A sum of squares for two coupled anharmonic coordinates

(a) A particle in two dimensions has H = −∇² + V with V = x⁴/4 + 4y⁴ + xy + y²/4 (ħ²/2m = 1). E₀ is its lowest energy. Enclose E₀ between a sum of squares and a Gaussian.
(b) As in (a), with V = x⁴/4 + 4y⁴ + xy + y²/2.
(c) As in (a), with V = x⁴/4 + 4y⁴ + xy + 9y².

Bounds are rounded outwards (lower ones down, upper ones up). Gaps and percentages come from the rounded numbers as printed.

(a) For any real vector field W, H = ΣAᵢ†Aᵢ + U with Aᵢ = ∂ᵢ + Wᵢ and U = V + div W − |W|². So E₀ ≥ min U.

W = (x/2, y/2) has div W = 1 and |W|² = x²/4 + y²/4, so
  U = x⁴/4 + 4y⁴ − x²/4 + xy + 1
    = (1/4)(x² − 2y² − 1/2)² + 3(y² − 1/12)² + (xy + 1/2)² + 2/3
and E₀ ≥ 2/3 > 0.66.

W = (x/2, 3y/2) has div W = 2 and |W|² = x²/4 + 9y²/4, so
  U = x⁴/4 + 4y⁴ − x²/4 + xy − 2y² + 2
    = (1/4)(x² − 2y² − 1/2)² + 3(y² − 5/12)² + (xy + 1/2)² + 7/6
and E₀ ≥ 7/6 > 1.16.

W = (x/2 + y/4, x/4 + 3y/2) has div W = 2 and |W|² = 5x²/16 + xy + 37y²/16, so
  U = x⁴/4 + 4y⁴ − 5x²/16 − 33y²/16 + 2
    = (1/4)(x² − 5/8)² + 4(y² − 33/128)² + 6703/4096
and E₀ ≥ 6703/4096 > 1.63.

Upper bound. Let ψ² be Gaussian with covariance C = [[α, κ], [κ, β]] and mean 0, so that its kinetic energy is tr C⁻¹/4. Here ⟨V⟩ = 3α²/4 + 12β² + κ + β/4. With α = 3/5, β = 1/5 and κ = 0, E₀ ≤ (5/12 + 5/4) + (27/100 + 12/25 + 1/20) = 37/15 < 2.47.

So 1.63 ≤ E₀ ≤ 2.47, a gap of 34% of the zero-point energy (2.48). Numerically (uncertified) E₀ ≈ 2.387. On the same scale the lower bounds 0.66, 1.16 and 1.63 miss it by 70%, 49% and 31%, and the upper by 3.3%.

(b) W = (x/2, y/2) has div W = 1 and |W|² = x²/4 + y²/4, so
  U = x⁴/4 + 4y⁴ − x²/4 + xy + y²/4 + 1
    = (1/4)(x² − 2y² − 1/2)² + 3(y² − 1/24)² + (xy + 1/2)² + 131/192
and E₀ ≥ 131/192 > 0.68.

W = (x/2, 3y/2) has div W = 2 and |W|² = x²/4 + 9y²/4, so
  U = x⁴/4 + 4y⁴ − x²/4 + xy − 7y²/4 + 2
    = (1/4)(x² − 2y² − 1/2)² + 3(y² − 3/8)² + (xy + 1/2)² + 81/64
and E₀ ≥ 81/64 > 1.26.

W = (3x/5 + y/5, x/5 + 8y/5) has div W = 11/5 and |W|² = 2x²/5 + 22xy/25 + 13y²/5, so
  U = x⁴/4 + 4y⁴ − 2x²/5 + 3xy/25 − 21y²/10 + 11/5
    = (1/4)(x² − y²/5 − 4/5)² + (399/100)(y² − 2/7)² + (1/10)(xy + 3/5)² + y²/10 + 2937/1750
and E₀ ≥ 2937/1750 > 1.67.

Upper bound. Here ⟨V⟩ = 3α²/4 + 12β² + κ + β/2. With α = 3/5, β = 1/5 and κ = 0, E₀ ≤ (5/12 + 5/4) + (27/100 + 12/25 + 1/10) = 151/60 < 2.52.

So 1.67 ≤ E₀ ≤ 2.52, a gap of 34% of the zero-point energy (2.52). Numerically (uncertified) E₀ ≈ 2.443. On the same scale the lower bounds 0.68, 1.26 and 1.67 miss it by 70%, 47% and 31%, and the upper by 3.1%.

(c) W = (x, y) has div W = 2 and |W|² = x² + y², so
  U = x⁴/4 + 4y⁴ − x² + xy + 8y² + 2
    = (1/4)(x² − 2y² − 2)² + 3y⁴ + (xy + 1/2)² + 6y² + 3/4
and E₀ ≥ 3/4 = 0.75.

W = (x/2, 3y) has div W = 7/2 and |W|² = x²/4 + 9y², so
  U = x⁴/4 + 4y⁴ − x²/4 + xy + 7/2
    = (1/4)(x² − 2y² − 1/2)² + 3(y² − 1/12)² + (xy + 1/2)² + 19/6
and E₀ ≥ 19/6 > 3.166.

W = (5x/8 + y/8, x/8 + 25y/8) has div W = 15/4 and |W|² = 13x²/32 + 15xy/16 + 313y²/32, so
  U = x⁴/4 + 4y⁴ − 13x²/32 + xy/16 − 25y²/32 + 15/4
    = (1/4)(x² − y²/2 − 13/16)² + (63/16)(y² − 1/8)² + (1/4)(xy + 1/8)² + 901/256
and E₀ ≥ 901/256 > 3.519.

Upper bound. Here ⟨V⟩ = 3α²/4 + 12β² + κ + 9β. With α = 3/5, β = 3/20 and κ = −1/50, E₀ ≤ (375/896 + 375/224) + (27/100 + 27/100 − 1/50 + 27/20) = 88763/22400 < 3.963.

So 3.519 ≤ E₀ ≤ 3.963, a gap of 11% of the zero-point energy (3.94). Numerically (uncertified) E₀ ≈ 3.9343. On the same scale the lower bounds 0.750, 3.166 and 3.519 miss it by 81%, 20% and 11%, and the upper by 0.73%.